An electron in an orthorhombic nanocrystal with 14 facets

In nm, the crystal is cut out by x ≤ 3, y ≤ 3, z ≤ 2, x + y ≤ 5 and x + z ≤ 4, with their images under all sign changes. Bound the lowest eigenvalue λ of the continuum −∇² with hard walls, and the confinement energy 38.1λ/m meV for an effective mass of m = 0.1 electron masses.

Bounds are rounded outwards (lower ones down, upper ones up). Gaps, percentages and energies in meV come from the printed bounds.

facet | copies | corners | area | distance from (0, 0, 0) | copies×area/distance
x = 3 | 2 | (3, −2, −1), (3, 2, −1), (3, 2, 1), (3, −2, 1) | 8 | 3 | 16/3
y = 3 | 2 | (−2, 3, −2), (−2, 3, 2), (2, 3, 2), (2, 3, −2) | 16 | 3 | 32/3
z = 2 | 2 | (−2, −3, 2), (2, −3, 2), (2, 3, 2), (−2, 3, 2) | 24 | 2 | 24
x + y = 5 | 4 | (3, 2, −1), (2, 3, −2), (2, 3, 2), (3, 2, 1) | 3√2 | 5√2/2 | 24/5
x + z = 4 | 4 | (3, −2, 1), (3, 2, 1), (2, 3, 2), (2, −3, 2) | 5√2 | 2√2 | 10

The volume is 16 + 32 + 32 + 20 + 80/3 = 380/3, and a ball of that volume has a lower level (Faber–Krahn), so λ ≥ 1.016. A trial state that is constant on scaled copies of the surface gives λ ≤ π²Σ(area/distance)/(3×volume) ≈ π²×54.800/(3×126.67), at most 1.424.

The section at height z or −z has the area S = 34 for 0 ≤ z ≤ 1 and 40 − 4z − 2z² for 1 ≤ z ≤ 2. By Faber–Krahn in the plane it costs at least V = (2.4048255…)²π/S, so the lowest level of −f″ + Vf is a lower bound. With each slab's least V, integrate −f″ + Vf = 1.15f downwards from f(2) = 0:

down to z | largest S | V ≥ | −f′/f
1.9 | 25.18 | 0.721 | 9.99
1.8 | 26.32 | 0.690 | 4.97
1.7 | 27.42 | 0.662 | 3.29
1.6 | 28.48 | 0.637 | 2.43
1.5 | 29.50 | 0.615 | 1.91
1.4 | 30.48 | 0.596 | 1.56
1.3 | 31.42 | 0.578 | 1.30
1.2 | 32.32 | 0.562 | 1.10
1.1 | 33.18 | 0.547 | 0.934
1 | 34.00 | 0.534 | 0.798
0.9 | 34.00 | 0.534 | 0.681
0.8 | 34.00 | 0.534 | 0.580
0.7 | 34.00 | 0.534 | 0.490
0.6 | 34.00 | 0.534 | 0.408
0.5 | 34.00 | 0.534 | 0.333
0.4 | 34.00 | 0.534 | 0.262
0.3 | 34.00 | 0.534 | 0.195
0.2 | 34.00 | 0.534 | 0.131
0.1 | 34.00 | 0.534 | 0.069
0 | 34.00 | 0.534 | 0.0068

With no node and f still growing at the middle, λ ≥ 1.15. Among states even under x → −x, y → −y and z → −z, Liu's Crouzeix–Raviart bound (8732 faces) puts the first two levels above 1.13 and 2.93. Given the second, Lehmann–Goerisch turns each Ritz upper bound into a lower one, here with polynomials on 81 tetrahedra:

degree | functions | lower | upper | gap/upper | time
2 | 111 | 1.189 | 1.206 | 1.4% | 20 ms
3 | 369 | 1.19551 | 1.19650 | 0.083% | 40 ms
4 | 870 | 1.19587 | 1.19607 | 0.017% | 80 ms
6 | 2925 | 1.195951 | 1.195978 | 0.0023% | 0.5 s

With 1.195951 ≤ λ ≤ 1.195978, the energy is 455.657 to 455.668 meV, of which Faber–Krahn proves 85% and the slices 96%. The lowest level that is odd under x → −x lies in [2.09801, 2.09887], by the same method, so it is 343.67 to 344.02 meV higher. The lowest level that is odd under y → −y lies in [2.03326, 2.03371], by the same method, so it is 319.00 to 319.19 meV higher. The lowest level that is odd under z → −z lies in [3.08805, 3.08895], by the same method, so it is 720.87 to 721.24 meV higher.